Bounds on the spin states of a linear bridge between formally e_g¹ and e_g² ions

The cluster has five orbitals and five electrons, with model parameters in eV:
- ions A and B: orbitals z² and x²−y² at ε = −2.4; U = 4, J = 0.8
- ligand L: orbital z at ε = −4; U = 4
Each atom has Σ εᵢnᵢ + U Σ nᵢ↑nᵢ↓, plus Kanamori's (U − 5J/2)nᵢnⱼ − 2J Sᵢ·Sⱼ + J(c†ᵢ↑c†ᵢ↓cⱼ↓cⱼ↑ + h.c.) for each pair of its orbitals. The hopping −t Σσ (c†ᵢσ cⱼσ + h.c.) has t = 1.2 for A(z²)–L(z) and B(z²)–L(z).

E(S) is this finite model's lowest energy with total spin S, measured from −10.4 eV, the rounded minimum without hopping. Which spin is lowest, and how much of the Hilbert space does a proof need?

Bounds are rounded outwards (lower ones down, upper ones up, after a tiny safety margin that can shift even round values). Unless stated otherwise, differences and percentages come from the printed numbers, and those marked ≤ are rounded up.

Write n(s) for an atom with n electrons and spin s. The atomic multiplets used below are
- A and B: 1(1/2) at −2.4; 2(1) at −3.2; 2(0) at −1.6; 3(1/2) at 0.8
- L: 0(0) at 0; 1(1/2) at −4; 2(0) at −4

Sort the states of spin S into classes by the multiplet on each atom, merging classes that differ by a symmetry of the bond pattern. If a state's parts have lengths xₖ, then ⟨H⟩ ≥ Σ fₖxₖ² − 2Σ τₖₗxₖxₗ, where fₖ is class k's atomic energy and τₖₗ, for l < k, is the norm of the hopping between two classes. So this comparison matrix's lowest eigenvalue bounds E(S) from below. H also conserves the parity of the electron count in each of {A(z²), L(z), B(z²)}, A(x²−y²) and B(x²−y²), so each parity sector can have its own matrix, and E(S) is at least the least of their bounds. Numerically a lowest state lies in (odd, odd, odd) for S = 1/2, 3/2 and 5/2. There the matrix has eight classes for S = 1/2, five classes for S = 3/2 and one class for S = 5/2.

class | A L B | f | τ to earlier rows, S = 1/2 | τ to earlier rows, S = 3/2 | τ to earlier rows, S = 5/2 | x² at the bound, S = 3/2 | true weight
1 | 2(1) 1(1/2) 2(1) | 0 | – | – | – | 0.544 | 0.544
2 | 2(1) 2(0) 1(1/2) | 0.8 | 1.70 to 1 | 1.90 to 1 | no such state | 0.374 | 0.374
3 | 2(1) 1(1/2) 2(0) | 1.6 | 0.849 to 2 | 0.849 to 2 | no such state | 0.034 | 0.034
4 | 2(0) 2(0) 1(1/2) | 2.4 | 1.47 to 3 | no such state | no such state | – | –
5 | 2(0) 1(1/2) 2(0) | 3.2 | 1.20 to 4 | no such state | no such state | – | –
6 | 3(1/2) 1(1/2) 1(1/2) | 4.8 | 1.20 to 2, 1.20 to 4 | 1.20 to 2 | no such state | 0.019 | 0.019
7 | 3(1/2) 0(0) 2(1) | 8 | 1.70 to 1, 0.849 to 3, 1.20 to 6 | 1.90 to 1, 0.849 to 3, 1.20 to 6 | no such state | 0.029 | 0.029
8 | 3(1/2) 0(0) 2(0) | 9.6 | 1.47 to 3, 1.20 to 5, 1.20 to 6 | no such state | no such state | – | –

With their entries unrounded, the matrices' lowest eigenvalues are at least −1.8865, −2.0149 and −0.0001. Next, keep all states below a cut in f. Alone they give an upper bound. Keeping their coupling to the rest, whose own block is replaced by floors from its comparison matrix, gives a lower bound. For S = 3/2 the cuts keep 6, 10, 20 and 24 of 24 states. The last row is a verified diagonalization, and the others took 0.2 s in all.

method | E(1/2) | E(3/2) | E(5/2)
classes by charge alone | ≥ −2.256 | ≥ −2.108 | ≥ −0.001
classes by multiplet | ≥ −2.052 | ≥ −2.101 | ≥ −0.001
classes by multiplet and parity | ≥ −1.887 | ≥ −2.015 | ≥ −0.001
cut at 1 eV | [−1.887, −1.343] | [−2.015, −1.539] | [−0.001, 0.001]
cut at 3 eV | [−1.838, −1.460] | [−2.015, −1.630] | [−0.001, 0.001]
cut at 6 eV | [−1.813, −1.556] | [−2.015, −1.724] | [−0.001, 0.001]
cut at 10 eV | [−1.813, −1.812] | [−2.015, −2.014] | [−0.001, 0.001]
all states | [−1.8121, −1.8120] | [−2.0149, −2.0148] | [−0.0001, 0.0001]

For S = 3/2 the multiplet bound in the sector shown is tight to 10⁻⁶ eV before rounding. The ground state is a quartet, and the doublet is 202.7 to 202.9 meV higher. Given its upper bound, the rows down to classes by multiplet and parity already exclude the other spins shown.

With every hopping scaled, the bound by multiplet and parity and a numerical eigenvector give these brackets.

factor | E(1/2) | E(3/2) | E(5/2) | width/|E(3/2)|
0.25 | [−0.21052, −0.21000] | [−0.25245, −0.25244] | [−0.00001, 0.00001] | ≤0.01%
0.5 | [−0.6634, −0.6562] | [−0.76045, −0.76044] | [−0.00001, 0.00001] | ≤0.01%
1.5 | [−3.388, −3.157] | [−3.42280, −3.42279] | [−0.00001, 0.00001] | ≤0.01%
2 | [−5.060, −4.613] | [−4.91725, −4.91724] | [−0.00001, 0.00001] | ≤0.01%